Order of two Bloch levels at X in a tetragonal lattice with space group P4mm

A particle in the infinite continuum has H = −∇² + V, with

V = −0.2 C₁ − 0.1 C₂ + 0.05 C₃
C₁ = cos z
C₂ = sin z
C₃ = cos x cos 2z + cos y cos 2z

The coordinates are the phases bᵢ·r of the cell's reciprocal basis, so ∇² = ∂x² + ∂y² + 0.25∂z², with energies in units of ħ²b₁²/2m. Reciprocal vectors G = (h, j, l) have integer entries, and |G|² = h² + j² + 0.25l².

At Bloch vector k = (1/2, 0, 0), sector A is odd under (x, y, z) → (−x, y, z) and (−x, −y, z). Sector B is even under (−x, y, z) and (x, −y, z). Bound their lowest levels, E_A and E_B, and Δ = E_B − E_A.

Bounds are rounded outwards (lower ones down, upper ones up). Percentages, and bounds on Δ for this V, come from the printed numbers.

Term by term V ≥ −(0.2×1 + 0.1×1 + 0.05×2) = −0.4, and subdividing the cell proves V ≥ v = −0.309.

Sector A has symmetrized waves of kinetic energy 0.25, 0.5, 0.5, …, of which twelve are needed.

function | kinetic energy t | mean square
f₁ = sin(x/2) | 0.25 | 1/2
f₂ = sin(x/2) sin z | 0.5 | 1/4
f₃ = sin(x/2) cos z | 0.5 | 1/4
f₄ = sin(x/2) sin 2z | 1.25 | 1/4
f₅ = sin(x/2) cos 2z | 1.25 | 1/4
f₆ = sin(x/2) cos y cos z | 1.5 | 1/8
f₇ = sin(x/2) cos y cos 2z | 2.25 | 1/8
f₈ = sin(3x/2) cos z | 2.5 | 1/4
f₉ = sin(x/2) cos 3z | 2.5 | 1/4
f₁₀ = sin(3x/2) cos 2z | 3.25 | 1/4
f₁₁ = sin(x/2) cos y cos 3z | 3.5 | 1/8
f₁₂ = sin(3x/2) cos 3z | 4.5 | 1/4

C₁f₁ = f₃
C₂f₁ = f₂
C₃f₁ = −(1/2) f₅ + f₇ + (1/2) f₁₀
Vf₁ = −0.1 f₂ − 0.2 f₃ − 0.025 f₅ + 0.05 f₇ + 0.025 f₁₀
C₁f₃ = (1/2) f₁ + (1/2) f₅
C₂f₃ = (1/2) f₄
C₃f₃ = −(1/4) f₃ + (1/2) f₆ + (1/4) f₈ − (1/4) f₉ + (1/2) f₁₁ + (1/4) f₁₂
Vf₃ = −0.1 f₁ − 0.0125 f₃ − 0.05 f₄ − 0.1 f₅ + 0.025 f₆ + 0.0125 f₈ − 0.0125 f₉ + 0.025 f₁₁ + 0.0125 f₁₂

So f₁ has energy θ = 0.25, and squared couplings (after normalization) w₂ = 0.1²/2 = 0.005, w₃ = 0.2²/2 = 0.02, w₅ = 0.025²/2 = 0.0003125, w₇ = 0.05²/4 = 0.000625 and w₁₀ = 0.025²/2 = 0.0003125. Orthogonal to f₁ and f₃, H ≥ t + v ≥ 0.5 − 0.309 = 0.191. So E = 0.119 is a lower bound if the Schur complement of H − E on f₁ and f₃ is nonnegative. Each other function lowers that by at most the product of its couplings over t + v − E, which leaves 1/2 × [[a, b], [b, c]], with
a = 0.131 − 0.005/0.072 − 0.0003125/0.822 − 0.000625/1.822 − 0.0003125/2.822 ≥ 0.0607
c = 0.18425 − 0.00625/0.822 − (1/6400)/1.072 − (1/6400)/2.072 − (1/6400)/3.072 − (1/12800)/4.072 ≥ 0.1763
|b| = |−0.1 − 0.00125/0.822| ≤ 0.1016
As a > 0 and ac ≥ b², E_A ≥ 0.119. From above, f₁ + u f₃ has energy (0.25 − 0.2 u + 0.24375 u²)/(1 + 0.5 u²), and u = 0.66 gives E_A ≤ 0.185.

Sector B starts at t = 0.25, 0.5, 0.5, …, of which twelve are needed.

function | t | mean square
g₁ = cos(x/2) | 0.25 | 1/2
g₂ = cos(x/2) cos z | 0.5 | 1/4
g₃ = cos(x/2) sin z | 0.5 | 1/4
g₄ = cos(x/2) cos 2z | 1.25 | 1/4
g₅ = cos(x/2) sin 2z | 1.25 | 1/4
g₆ = cos(x/2) cos y cos z | 1.5 | 1/8
g₇ = cos(x/2) cos y cos 2z | 2.25 | 1/8
g₈ = cos(3x/2) cos z | 2.5 | 1/4
g₉ = cos(x/2) cos 3z | 2.5 | 1/4
g₁₀ = cos(3x/2) cos 2z | 3.25 | 1/4
g₁₁ = cos(x/2) cos y cos 3z | 3.5 | 1/8
g₁₂ = cos(3x/2) cos 3z | 4.5 | 1/4

C₁g₁ = g₂
C₂g₁ = g₃
C₃g₁ = (1/2) g₄ + g₇ + (1/2) g₁₀
Vg₁ = −0.2 g₂ − 0.1 g₃ + 0.025 g₄ + 0.05 g₇ + 0.025 g₁₀
C₁g₂ = (1/2) g₁ + (1/2) g₄
C₂g₂ = (1/2) g₅
C₃g₂ = (1/4) g₂ + (1/2) g₆ + (1/4) g₈ + (1/4) g₉ + (1/2) g₁₁ + (1/4) g₁₂
Vg₂ = −0.1 g₁ + 0.0125 g₂ − 0.1 g₄ − 0.05 g₅ + 0.025 g₆ + 0.0125 g₈ + 0.0125 g₉ + 0.025 g₁₁ + 0.0125 g₁₂

Here θ = 0.25, and w₂ = 0.2²/2 = 0.02, w₃ = 0.1²/2 = 0.005, w₄ = 0.025²/2 = 0.0003125, w₇ = 0.05²/4 = 0.000625 and w₁₀ = 0.025²/2 = 0.0003125. Keeping g₁ and g₂, with E = 0.123 below 0.5 − 0.309:
a = 0.127 − 0.005/0.068 − 0.0003125/0.818 − 0.000625/1.818 − 0.0003125/2.818 ≥ 0.0526
c = 0.19475 − 0.00625/0.818 − (1/6400)/1.068 − (1/6400)/2.068 − (1/6400)/3.068 − (1/12800)/4.068 ≥ 0.1868
|b| = |−0.1 + 0.00125/0.818| ≤ 0.0985
As a > 0 and ac ≥ b², E_B ≥ 0.123. From above, g₁ + u g₂ has energy (0.25 − 0.2 u + 0.25625 u²)/(1 + 0.5 u²), and u = 0.62 gives E_B ≤ 0.189.

So far −0.062 ≤ Δ ≤ 0.07, which leaves the order open. Now let P project on a sector's n functions of least kinetic energy, listed above or not. Ritz's upper bound ignores the rest. Schur's lower bound keeps the couplings to them, but lowers V to −0.309 among them. Aronszajn's lowers W = V + 0.309 ≥ 0 to WP(PWP)⁻¹PW, and also bounds the second level, which Temple's inequality needs.

sector | n | Ritz (upper) | Schur | Aronszajn | Temple | (upper − best lower)/splitting | time
A | 1 | 0.25 | 0.05 | 0.10 | no bound | 3144% | 5 ms
A | 3 | 0.1720 | 0.1665 | 0.1669 | 0.1569 | 107% | 4 ms
A | 8 | 0.16841 | 0.16791 | 0.16792 | 0.16518 | 10% | 6 ms
A | 18 | 0.168003 | 0.167963 | 0.167964 | 0.167598 | 0.82% | 5 ms
A | 41 | 0.16796659 | 0.16796656 | 0.16796656 | 0.16796611 | 0.00063% | 10 ms
B | 1 | 0.25 | 0.05 | 0.10 | no bound | 3144% | 4 ms
B | 3 | 0.1748 | 0.1720 | 0.1721 | 0.1657 | 57% | 4 ms
B | 8 | 0.17314 | 0.17268 | 0.17269 | 0.17003 | 9.4% | 5 ms
B | 18 | 0.172770 | 0.172733 | 0.172734 | 0.172380 | 0.75% | 6 ms
B | 41 | 0.17273696 | 0.17273694 | 0.17273694 | 0.17273658 | 0.00042% | 10 ms

Hence 0.00477035 ≤ Δ ≤ 0.00477040, and A is lower. Among all the levels at this k (uncertified), E_A is band 1 and E_B is band 2.

First-order perturbation theory gives Δ = 0, missing the splitting. Second order gives 0.25 − 0.025/0.25 − 0.0003125/1 − 0.000625/2 − 0.0003125/3 ≈ 0.14927 for A, which is provably too low, by about 392% of |Δ|. For B it gives 0.25 − 0.025/0.25 − 0.0003125/1 − 0.000625/2 − 0.0003125/3 ≈ 0.14927, which is provably too low, by about 492% of |Δ|.

By Hellmann–Feynman, ⟨C⟩ is a level's slope in that term's amplitude. Every term has mean 0 in f₁ and g₁. The means in the converged states are uncertified, and the last column is proved.

term | mean in state A | in state B | Δ without the term
C₁ | 0.55 | 0.50 | [−0.00252, −0.00251]
C₂ | 0.24 | 0.28 | [0.00696, 0.00697]
C₃ | −0.08 | 0.01 | [−0.000001, 0.000001]

Removing C₁ reverses the order.